Weighted cluster bounds for the Hubbard model with exchange on the honeycomb lattice at n = 1

Spin-½ electrons move on an infinite two-dimensional lattice with sites A and B in each cell. Each cell's bonds, with the far end's cell offset in brackets, are A–B, B–A(1,0), B–A(0,1). Each site has three bonds.

  H = Σ_bonds [−t T_ij + J S_i·S_j] + Σ_sites (U/2) q_i²,

with T_ij = Σ_σ (c†_iσ c_jσ + h.c.), q_i = n_i − 1 and S_i the spin at i. Here t = 1, J = 0.5 and U = 2. There is n = 1 electron per site, and e is the ground-state energy per site. How well do clusters of 2 to 8 sites bound e from below?

Bounds are rounded outwards (lower ones down, upper ones up), and levels are rounded down unless marked “about”. Unless stated otherwise, gaps and percentages come from the printed numbers.

Single bonds. Sharing each site's terms equally among its bonds writes H as a sum of two-site operators h.
  3 per cell: h = −T_12 + 0.5 S_1·S_2 + (1/3)(q_1² + q_2²). Its covalent and even ionic singlets form [[−0.375, −2], [−2, 2/3]]. With N = 0 to 4 electrons the lowest levels are 2/3, −2/3, −1.9209, −2/3 and 2/3.
The minima add, so e ≥ 3 × (−1.9209)/2 ≥ −2.8814.

Upper bounds come from trial states. Uncorrelated sites, filled at random so as to minimize just the on-site terms, have energy 0. A Hartree–Fock state (local spins up to 0.11, hardly any net spin) gives e ≤ −1.1532. Separate strips holding 11/12 of the bonds, in matrix-product states of bond dimension 120, give e ≤ −1.1046. A gap is the distance from a lower bound to −1.1532, relative to the energy 1.1532 gained over the uncorrelated sites.

Anderson's clusters. Averaging a ground state over the lattice's symmetries keeps its energy and gives equivalent terms equal means. All sites are equivalent. So if a cluster operator h has the same total coefficient, for each type of term, as one cell of H, then 2e = ⟨h⟩, which is at least the lowest level λ of h over all sectors of particle number and Sᶻ. Particle–hole symmetry makes a chemical potential unnecessary. A cluster's means refer to the lowest state of h, or to a mixture if there are several. The table gives the lower bound on e when each total is shared equally, and when the shares are optimized. Sites are named by position, so B10 is site B of cell (1,0).
row | sites | shape | bonds | largest sector | equal weights | optimized | gap | seconds
(a) | A00 B00 A01 | path | 2 | 9 | −1.9328 | −1.8643 | 62% | <0.1
(b) | A00 B00 A01 A10 | star | 3 | 36 | −1.5658 | −1.4361 | 25% | <0.1
(c) | A01 B01 A10 B10 A11 | path | 4 | 100 | −1.8130 | −1.7178 | 49% | 0.2
(d) | A00 B00 A01 B01 A10 | tree | 4 | 100 | −1.7369 | −1.4356 | 24% | 0.3
(e) | B00 A01 B01 A10 B10 A11 | 6-ring | 6 | 400 | −1.7147 | −1.7147 | 49% | 0.1
(f) | A01 B01 A02 B10 A11 B11 | tree | 5 | 400 | −1.5865 | −1.4248 | 24% | 0.3
(g) | A00 B00 A01 B01 A10 B10 A11 | 6-ring, one dangling site | 7 | 1225 | −1.5967 | −1.4350 | 24% | 2
(h) | A01 B01 A02 B02 B10 A11 B11 | tree | 6 | 1225 | −1.6779 | −1.4225 | 23% | 2
(i) | A01 B01 A02 B02 B10 A11 B11 A12 | 6-ring, two dangling sites | 8 | 4900 | −1.5877 | −1.4209 | 23% | 9
(j) | A01 B01 A02 A10 B10 A11 B11 A20 | tree | 7 | 4900 | −1.5735 | −1.3861 | 20% | 4
With equal weights (c), (d), (e), (f), (g), (h), (i) and (j) each lose to some smaller cluster. Optimized, (b) with 4 sites beats every equal-weight row. At equal size, optimized (f) beats (e), (h) beats (g) and (j) beats (i) despite having fewer bonds.

Number the sites as listed, from 1. Row (a) has bonds 12 23. Its optimized weights round to
  h = −3(T_12 + T_23)/2 + 1.5(S_1·S_2 + S_2·S_3)/2 − 0.07(q_1² + q_3²)/2 + 2.07 q_2².
With 0, 1, 2, … electrons the lowest levels are about 2.00, −1.39, −3.730, −3.728, −3.730, −1.39, 2.00. The proved minimum gives e ≥ −3.7297/2 ≥ −1.8649. A separate certificate, not shown, has less rounded coefficients, and its own minimum over all particle numbers gives −1.8643.

Row (b) has bonds 12 23 24. Its optimized weights round to
  h = −3(T_12 + T_23 + T_24)/3 + 1.5(S_1·S_2 + S_2·S_3 + S_2·S_4)/3 − 0.06(q_1² + q_3² + q_4²)/3 + 2.06 q_2².
The levels are about 2.00, −1.04, −2.872, −2.869, −2.872, −2.869, −2.872, −1.04, 2.00. The proved minimum gives e ≥ −2.8724/2 = −1.4362. A separate certificate with less rounded coefficients gives −1.4361.

Row (f) has bonds 12 23 25 45 56. Its optimized weights round to
  h = −1.95(T_12 + T_23 + T_45 + T_56)/4 − 1.05 T_25 + 1.12(S_1·S_2 + S_2·S_3 + S_4·S_5 + S_5·S_6)/4 + 0.38 S_2·S_5 − 0.05(q_1² + q_3² + q_4² + q_6²)/4 + 2.05(q_2² + q_5²)/2.
The levels are about 2.00, −0.28, −2.10, −2.46, −2.848, −2.847, −2.850, −2.847, −2.848, −2.46, −2.10, −0.28, 2.00. The proved minimum gives e ≥ −2.8498/2 = −1.4249. A separate certificate with less rounded coefficients gives −1.4248.

Row (j) has bonds 12 23 26 45 56 58 67. In its certificate, h is the sum over rows of the coefficient times the average of the operators.
operators | equal share | mean at equal shares (uncertified) | optimized coefficient, rounded
T_ij, total −3:
  T_12, T_23, T_45, T_58 | 4/7 | 1.25 | −1.53
  T_26, T_56 | 2/7 | 0.65 | −1.32
  T_67 | 1/7 | 1.65 | −0.15
q_i², total 2:
  q_1², q_3², q_4², q_8² | 1/2 | 0.24 | −0.08
  q_2², q_5² | 1/4 | 0.39 | 1.31
  q_6² | 1/8 | 0.37 | 0.7
  q_7² | 1/8 | 0.32 | 0.07
S_i·S_j, total 1.5:
  S_1·S_2, S_2·S_3, S_4·S_5, S_5·S_8 | 4/7 | −0.26 | 1.28
  S_2·S_6, S_5·S_6 | 2/7 | −0.07 | 0.45
  S_6·S_7 | 1/7 | −0.40 | −0.23
The levels are about 2.00, 0.30, −1.19, −1.97, −2.60, −2.733, −2.773, −2.772, −2.773, −2.772, −2.773, −2.733, −2.60, −1.97, −1.19, 0.30, 2.00. The proved minimum gives e ≥ −2.7735/2 ≥ −1.3868. A separate certificate with less rounded coefficients gives −1.3861. Equal weights let ⟨T_67⟩ exceed ⟨T_26⟩ by 1.00, and the optimum brings both to about 1.06.

Reweighting (j) gains 0.1874, or 45% of its gap at equal weights. By the unrounded bounds of separate runs, reweighting only S_i·S_j gives 50% of that gain, only T_ij gives 48% and only q_i² gives 30%. Reweighting all but S_i·S_j gives 97%, all but T_ij gives 81% and all but q_i² gives 58%.

The gap 0.2329 of (j) splits among the terms of H by the difference of their uncertified means:
term | coefficient per site | mean in the bound | in the best trial state | part of the gap
T_ij | −1.5 | 1.062 | 1.030 | 0.048
q_i² | 1 | 0.349 | 0.476 | 0.127
S_i·S_j | 0.75 | −0.189 | −0.112 | 0.058

Result: −1.3861 ≤ e ≤ −1.1532, a gap of 20%. The lower bound comes from the separate certificate for row (j).